Borromean windows of AAABB and its parts, in Gaussian wells

Particles move in the three-dimensional continuum at zero total momentum, with H = Σkᵢpᵢ² + gΣxᵢⱼ v(rᵢⱼ), p = −i∇ and v(r) = −exp(−r²). Here k = ħ²/2m is 1/4 for A and 1 for B, and x is 0.32 for AA, 1 for AB and 0.8 for BB. Like particles are bosons. For AAA, AAB, ABB, AAAB, AABB and AAABB, numbered as written, bound the critical g above which H has negative spectrum. Which can be bound while none of their parts is?

Bounds are rounded outwards (lower ones down, upper ones up), which can only narrow a proved window. The table's ratios come from the printed bounds, and are also rounded outwards.

Counting nodes at zero energy shows that p² + gv first binds at g₀ ∈ [2.684, 2.6841]. So a pair binds at g₀(kᵢ + kⱼ)/x, which is in [4.193, 4.194] for AA, [3.355, 3.356] for AB and [6.710, 6.711] for BB.
If the kinetic energy T is at least Σaᵢⱼpᵢⱼ², with each pᵢⱼ conjugate to rᵢⱼ, then H ≥ 0 for g ≤ g₀ min(a/x). The naive shares (kᵢ + kⱼ)/(number of bodies − 1) drop each pair's overall motion, and Hall and Post's (kᵢ + kⱼ)(mᵢ + mⱼ)/Σm do not. Better still, take a simplex with squared edges Dᵢⱼ, put (Dⱼₗ − Dᵢₗ)/2Dᵢⱼ of each spectator's pₗ into pᵢⱼ, match T whenever pᵢ = −pⱼ and the rest vanish, and tune D until a is nearly proportional to x. Shares and their equations are exact rationals, used unrounded, and decimals of a/x are rounded down. In the other direction, a trial state has negative energy above g = ⟨T⟩/⟨−Σxv⟩.

AAA. For AA, the naive a/x = 25/32 gives 2.096, and Hall and Post's 25/24 gives 2.795. A Gaussian with ⟨r²⟩ ≈ 3.00 has ⟨T⟩ ≤ 0.7501 and ⟨Σxv⟩ ≤ −0.1847, so its energy is negative from g = 4.062.

AAB. For AA and AB, the naive a/x = (25/32, 5/8) gives 1.677, and Hall and Post's (25/18, 25/36) gives 1.863. Edges D₁₂ = 14 and D₁₃ = 19 give p₁₂ = (p₁ − p₂)/2 and p₁₃ = (p₁ − p₃)/2 + (5/38)p₂. Matching needs
a₁₂ + 0.2715 a₁₃ ≈ 0.5
(1/4) a₁₂ + 1.3989 a₁₃ ≈ 1.25
so T ≈ 0.2706 p₁₂² + 0.8452 (p₁₃² + p₂₃²). Now a/x ≥ (0.8454, 0.8452), and nothing binds up to 2.268. A Gaussian with ⟨r²⟩ ≈ (2.41, 3.15) has ⟨T⟩ ≤ 1.463 and ⟨Σxv⟩ ≤ −0.4429, so its energy is negative from g = 3.304.

ABB. For AB and BB, the naive a/x = (5/8, 5/4) gives 1.677, and Hall and Post's (25/24, 5/6) gives 2.236. Edges D₁₂ = 20 and D₂₃ = 31 give p₁₂ = (p₁ − p₂)/2 + (11/40)p₃ and p₂₃ = (p₂ − p₃)/2. Matching needs
1.0506 a₁₂ + (1/4) a₂₃ ≈ 1.25
1.2013 a₁₂ + a₂₃ ≈ 2
so T ≈ 0.9996 (p₁₂² + p₁₃²) + 0.7993 p₂₃². Now a/x ≥ (0.9995, 0.9990), and nothing binds up to 2.681. A Gaussian with ⟨r²⟩ ≈ (2.77, 4.21) has ⟨T⟩ ≤ 2.054 and ⟨Σxv⟩ ≤ −0.5247, so its energy is negative from g = 3.915.

AAAB. For AA and AB, the naive a/x = (25/48, 5/12) gives 1.118, and Hall and Post's (25/26, 0.4807) gives 1.290. Edges D₁₂ = 16 and D₁₄ = 21 give p₁₂ = (p₁ − p₂)/2 and p₁₄ = (p₁ − p₄)/2 + (5/42)(p₂ + p₃). Matching needs
(3/2) a₁₂ + 0.2902 a₁₄ ≈ 0.5
(1/2) a₁₂ + 1.7664 a₁₄ ≈ 1.25
so T ≈ 0.2078 (p₁₂² + p₁₃² + p₂₃²) + 0.6488 (p₁₄² + p₂₄² + p₃₄²). Now a/x ≥ (0.6493, 0.6488), and nothing binds up to 1.741. A Gaussian with ⟨r²⟩ ≈ (2.54, 3.22) has ⟨T⟩ ≤ 1.915 and ⟨Σxv⟩ ≤ −0.7551, so its energy is negative from g = 2.537.

AABB. For AA, AB and BB, the naive a/x = (25/48, 5/12, 5/6) gives 1.118, and Hall and Post's (5/4, 5/8, 1/2) gives 1.342. Edges D₁₂ = 14, D₁₃ = 22 and D₃₄ = 32 give p₁₂ = (p₁ − p₂)/2, p₁₃ = (p₁ − p₃)/2 + (2/11)p₂ + (5/22)p₄ and p₃₄ = (p₃ − p₄)/2. Matching needs
a₁₂ + (49/121) a₁₃ = 1/2
(1/4) a₁₂ + (373/242) a₁₃ + (1/4) a₃₄ = 5/4
(256/121) a₁₃ + a₃₄ = 2
so T = (2/9) p₁₂² + (605/882) (p₁₃² + p₁₄² + p₂₃² + p₂₄²) + (242/441) p₃₄². Now a/x ≥ (25/36, 0.6859, 0.6859), and nothing binds up to 1.840. A Gaussian with ⟨r²⟩ ≈ (2.03, 3.01, 4.28) has ⟨T⟩ ≤ 2.591 and ⟨Σxv⟩ ≤ −0.9627, so its energy is negative from g = 2.692.

AAABB. For AA, AB and BB, the naive a/x = (0.3906, 5/16, 5/8) gives 0.838, and Hall and Post's (25/28, 0.4464, 5/14) gives 0.958. Edges D₁₂ = 29, D₁₄ = 43 and D₄₅ = 60 give p₁₂ = (p₁ − p₂)/2, p₁₄ = (p₁ − p₄)/2 + (7/43)(p₂ + p₃) + (17/86)p₅ and p₄₅ = (p₄ − p₅)/2. Matching needs
(3/2) a₁₂ + 0.4548 a₁₄ ≈ 0.5
(1/2) a₁₂ + 1.9724 a₁₄ + (1/4) a₄₅ ≈ 1.25
2.9205 a₁₄ + a₄₅ ≈ 2
so T ≈ 0.1712 (p₁₂² + p₁₃² + p₂₃²) + 0.5348 (p₁₄² + p₁₅² + p₂₄² + p₂₅² + p₃₄² + p₃₅²) + 0.4380 p₄₅². Now a/x ≥ (0.5348, 0.5348, 0.5475), and nothing binds up to 1.435. A Gaussian with ⟨r²⟩ ≈ (2.21, 3.12, 4.27) has ⟨T⟩ ≤ 3.068 and ⟨Σxv⟩ ≤ −1.462, so its energy is negative from g = 2.099.

Sums of correlated Gaussians (their number and time in brackets) give upper bounds. The last column is the critical g relative to the g at which one of the cluster's pairs first binds, so it is at most 1.
cluster | critical g ≥ | ≤, small basis | ≤, large basis | ratio
AAA | 2.795 | 3.333 (8, 0.2 s) | 3.330 (32, 2.3 s) | [0.666, 0.795]
AAB | 2.268 | 2.715 (8, 0.1 s) | 2.704 (32, 1.1 s) | [0.675, 0.806]
ABB | 2.681 | 3.144 (8, 0.1 s) | 3.127 (32, 1.1 s) | [0.798, 0.933]
AAAB | 1.741 | 2.206 (6, 0.2 s) | 2.197 (28, 3.5 s) | [0.518, 0.655]
AABB | 1.840 | 2.316 (10, 0.2 s) | 2.310 (48, 5.2 s) | [0.548, 0.689]
AAABB | 1.435 | 1.867 (6, 0.5 s) | 1.859 (28, 12 s) | [0.427, 0.555]
AAA is bound with no bound part for 3.330 < g ≤ 4.193. AAB is bound with no bound part for 2.704 < g ≤ 3.355. ABB is bound with no bound part for 3.127 < g ≤ 3.355. AAAB is bound with no bound part for 2.197 < g ≤ 2.268. AABB has negative spectrum before any pair does, but AAB is only excluded up to 2.268, so which of them binds first is undecided. AAABB has negative spectrum before any pair does, but AAAB is only excluded up to 1.741, so which of them binds first is undecided.